Ground-state conditions on ⟨X⟩ for the mixed-field Ising antiferromagnet on a modulated square lattice, J = (1, 0.5, 0.3, 1), g = 1.5, h = 1.5

Spins 1/2 with Pauli matrices X, Y, Z sit on an infinite square lattice with a periodic pattern of couplings. Its 2D cell has four sites (A1, A2, B1, B2), and A2(0,−1) is A2 shifted by (0,−1) cells. Each cell's eight bonds form four symmetry classes:
class 1, J₁ = 1: A1–A2, A1–A2(0,−1) (making chains)
class 2, J₂ = 0.5: A1–B1, A2–B2(1,0) (making dimers)
class 3, J₃ = 0.3: B1–B2, B1–B2(0,−1) (making chains)
class 4, J₄ = 1: A1–B1(1,0), A2–B2 (making dimers)
H = Σ J ZᵢZⱼ − h Σ Xᵢ − g Σ Zᵢ counts each bond once, with g = 1.5 and h = 1.5. Bound x(B), the mean of ⟨X⟩ over the B sites, from both sides, for every periodic state that has the least energy per site, e.

Bounds and ranges are rounded outwards (lower ends down, upper ends up). Widths and percentages come from the printed numbers.

Let z₁, z₂, z₃, z₄ be the means of ⟨ZZ⟩ over each class, x(A), x(B) those of ⟨X⟩ over each letter's sites and m(A), m(B) those of ⟨Z⟩ over each letter's sites. Then e = 0.5 z₁ + 0.25 z₂ + 0.15 z₃ + 0.5 z₄ − 0.75 x(A) − 0.75 x(B) − 0.75 m(A) − 0.75 m(B). A ground state is stationary, ⟨[H, O]⟩ = 0 for any local O. It is also stable, ⟨P†[H, P]⟩ ≥ 0, as no local operator P can lower its energy (Bratteli–Kishimoto–Robinson). Both conditions are linear in the state, so they survive averaging over symmetries.

Call B1 site 0 and its neighbours A1, B2, B2(0,−1), A1(−1,0) sites 1 to 4. Then
  [H, Z₀]/2i = 1.5 Y₀
  [H, Y₀]/2i = 1.5 X₀ − 1.5 Z₀ − 0.5 X₀Z₁ − 0.3 X₀Z₂ − 0.3 X₀Z₃ − X₀Z₄
For P = aZ₀ + ibY₀, stability reads a²(1.5 x(B)) + 2ab(1.5) + b²(1.5 m(B) + 1.5 x(B) − 0.5 z₂ − 0.6 z₃ − z₄) ≥ 0 for all real a and b. In particular a = ±b gives 3x(B) + 1.5 m(B) − 0.5 z₂ − 0.6 z₃ − z₄ + 3 ≥ 0 and 3x(B) + 1.5 m(B) − 0.5 z₂ − 0.6 z₃ − z₄ − 3 ≥ 0.
Stationarity of Y₀Z₁, with equivalent strings merged, is
  −0.5 x(B) + 1.5 ⟨X₀Z₁⟩ + 1.5 ⟨Y₀Y₁⟩ − 1.5 z₂ − 0.6 ⟨X₀Z₁Z₂⟩ − ⟨X₀Z₁Z₄⟩ = 0.

Any state bounds e from above. These repeat a unit along the given cell vectors, perhaps with commuting or disjoint gates on top, so that interval arithmetic can evaluate them on the infinite lattice.
optimized unit | repeated by | e ≤
four unentangled spins | (1,0) (0,1) | −1.9481
four spins with 8 commuting gates exp(−iθSᶻSᶻ), one a bond, in local axes | (1,0) (0,1) | −1.9650
one 16-site cluster | (2,0) (1,−2) | −1.9631
one 16-site cluster joined by three 4-site gates | (2,1) (0,2) | −1.9671

The matrix ⟨P†Q⟩ over any list of operators is positive semidefinite in every state. A ground state averaged over symmetries keeps its energy, so entries can be equated under translations and 4 point operations, and many vanish or coincide by spin symmetries and time reversal. Optimizing over the remaining entries, or moments, is a semidefinite program, whose dual certificate is verified in interval arithmetic. Lists are centred on A1 and B1, with 1 included, and reach is the sum of an operator's sites' distances from the centre, in bonds. This positivity uses X, Y, Z to reach 2 (39+39); H's own bond strings to reach 3 (16+16); other Pauli strings on bonds to reach 1 (32+32). Stability uses X, Y, Z to reach 1 (15+15); bond strings to reach 1 (36+36). The equations come from those short products O of two listed operators whose commutator needs no new moment. Each row minimizes and maximizes x(B), and also e where no trial energy is assumed.
row | constraints | moments | equations | x(B) | width, of the possible 2 | e | seconds for x(B)
1 | positivity, and e at most the unentangled state's | 793 | 0 | 0.576 to 0.902 | 16% | ≥ −1.9914 | 0.9
2 | positivity, and e at most the best trial state's | 793 | 0 | 0.626 to 0.871 | 12% | ≥ −1.9914 | 0.9
3 | positivity and stationarity, with no trial state | 793 | 48 | −0.850 to 0.893 | 87% | −1.9909 to 3.1656 | 0.9
4 | row 3, and stability for P on one site | 793 | 48 | 0.709 to 0.863 | 7.7% | −1.9909 to −1.7846 | 1
5 | row 3, and stability for sums of one-site operators | 793 | 48 | 0.719 to 0.856 | 6.9% | −1.9909 to −1.8543 | 1
6 | row 5, with bond strings in those sums | 1211 | 128 | 0.738 to 0.850 | 5.6% | −1.9901 to −1.8988 | 4
7 | row 6 without stationarity | 1211 | 0 | 0.735 to 0.853 | 5.9% | −1.9912 to −1.8934 | 4
8 | row 6, and e at most the best trial state's | 1211 | 128 | 0.738 to 0.812 | 3.7% | ≥ −1.9901 | 5
9 | row 8 with longer lists | 3209 | 152 | 0.743 to 0.801 | 2.9% | ≥ −1.9837 | 43

Row 9 takes products of spins two steps apart to reach 2 (126+126) for positivity. The trial energy alone (row 2) leaves a window of 0.245, stability and stationarity alone (row 6) leave 0.112, and together (row 8) they leave 0.074. With no wavefunction at all, the conditions prove e ≤ −1.8988, which is weaker than even the unentangled state.

The rows' certificates aren't printed. Row 9 gives the best lower bound on e, and a trial state the best upper one. So −1.9837 ≤ e ≤ −1.9671, which is 0.0190 to 0.0356 below the unentangled state's −1.9481. Diagonalizing 16 sites with periods (2,0) (0,2) gives an uncertified −1.9758.
The result is 0.743 ≤ x(B) ≤ 0.801, from row 9. The unentangled state has 0.722, which is ruled out, and the best trial state has 0.748. Row 8 also bounds other symmetry-averaged means:
mean | proved range
z₁ | −0.637 to −0.405
z₂ | −0.412 to −0.187
z₃ | −0.205 to 0.008
ZZ on A1–B2 (2 steps apart) | 0.267 to 0.461
ZZ on A1–B2(1,0) (2 steps apart) | 0.237 to 0.463
ZZ on A1–A2(1,0) (3 steps apart) | −0.644 to −0.115

At other fields, row 6 needs no trial state to give:
h | x(B) | e | width of e's range, relative to its lower end
0.5 | 0.384 to 0.737 | −1.4777 to −1.0336 | 30%
1 | 0.602 to 0.791 | −1.6826 to −1.4599 | 13%
2 | 0.843 to 0.891 | −2.3829 to −2.3501 | 1.4%
2.5 | 0.903 to 0.919 | −2.8245 to −2.8112 | 0.47%
3.5 | 0.946 to 0.949 | −3.7571 to −3.7535 | 0.096%